Seven neutrons in the 1g9/2 shell with a repulsion in J = 6 pairs alone: bounds on the lowest I = 9/2 level

Seven neutrons occupy one j = 9/2 orbit, a finite basis of 10 states. In MeV,
H = n₆,
where n_J counts the pairs of angular momentum J = 0, 2, …, 8. The lowest level thus has as few J = 6 pairs as its quantum numbers permit. Bound E, the lowest of the two levels with total spin I = 9/2.

After allowing for any numerical error, bounds are rounded outwards (lower ones down, upper ones up). The percentage comes from the printed numbers.

⟨H⟩ depends only on the mean n_J ≥ 0, so minimizing it under any conditions that every state obeys bounds E from below. There are 7·6/2 = 21 pairs, so E ≥ 21·0 = 0. Written as a sum over pairs, I² fixes X = 6 n₂ + 20 n₄ + 42 n₆ + 72 n₈ at I(I + 1) + 7·5·j(j + 1) = 99/4 + 3465/4 = 891. These sum rules still give 0.000, at n₄ = 621/52 and n₈ = 471/52.

The square of the rank-k multipole operator (k = 2, …, 9) can't be negative. Recoupled into pairs, it is G_k = 7 + 2 Σ R_k(J) n_J ≥ 0, with R_k(J) = −10{9/2 9/2 J; 9/2 9/2 k} (a 6j symbol). The three holes form pairs too. In a channel of w = 2J + 1 states, reordering the operators counts h_J = n_J + w(1 − 2·7/10) ≥ 0 of them, so n₀ ≥ 2/5, n₂ ≥ 2, n₄ ≥ 18/5, n₆ ≥ 26/5 and n₈ ≥ 34/5. With v particles unpaired (the seniority), the quasi-spin Casimir gives n₀ = (7 − v)(5 − v)/20. The levels divide into 1 with v = 1 and 1 with v = 3, so n₀ ≤ 6/5.

Of these 14 inequalities the minimum violates five. Each step imposes the violated one that raises the bound most. Only the closest runners-up are named, and bounds come from the unrounded minima.
1. Imposing n₆ ≥ 26/5 gives E ≥ 5.2000, at n₄ = 465/52, n₆ = 26/5 and n₈ ≈ 6.86. In its place, n₀ ≥ 2/5 would give no gain, n₂ ≥ 2 would give no gain and G₄ (which was −11) would give no gain.
2. Imposing n₀ ≥ 2/5 gains nothing, but moves the minimum to n₀ = 2/5, n₄ ≈ 8.39, n₆ = 26/5 and n₈ ≈ 7.01.
3. Imposing n₂ ≥ 2 gains nothing, but moves the minimum to n₀ = 2/5, n₂ = 2, n₄ = 117/20, n₆ = 26/5 and n₈ = 151/20.
Now all 14 hold. The linear program's multipliers give a certificate, in which no term after the first is negative in this sector. Using Σ n_J = 21,
H = 5.2 + h₆ ≥ 5.2.
Leaving out one group at a time, the linear program falls to 3.305 without the hole pairs, and can spare seniority, the even-rank G_k or the odd-rank G_k.

Trial states in this sector bound E from above. The one of seniority 1, with n_J ≈ 1.20, 2.25, 4.05, 5.85, 7.65, gives E ≤ 5.851. One of greatest G₂, with n_J ≈ 1.15, 2.17, 4.46, 5.43, 7.78, gives E ≤ 5.434. The best I = 9/2 vector in 7 determinants (7 ms), with n_J ≈ 0.95, 2.06, 5.01, 5.20, 7.78, gives E ≤ 5.2001. Before rounding, the best vector is within 10⁻⁶ MeV of the linear program (<1 ms), so 5.2000 ≤ E ≤ 5.2001 MeV. The sum rules alone fell short by 600% of the 0.8666 MeV of binding below 6.0667, the mean energy of all states.

Nearby spins have these numbers of levels, lower bound and upper bound.
I | levels | linear program | E ≤
3/2 | 1 | 5.20 | 6.02
5/2 | 1 | 5.20 | 6.78
7/2 | 1 | 5.20 | 5.21
9/2 | 2 | 5.20 | 5.21
11/2 | 1 | 5.20 | 5.54
13/2 | 1 | 5.20 | 5.98
15/2 | 1 | 5.20 | 7.11
17/2 | 1 | 5.20 | 5.72
The ground state lies at or below 5.21. Run on all 9 possible spins, listed or not, the linear program excludes none.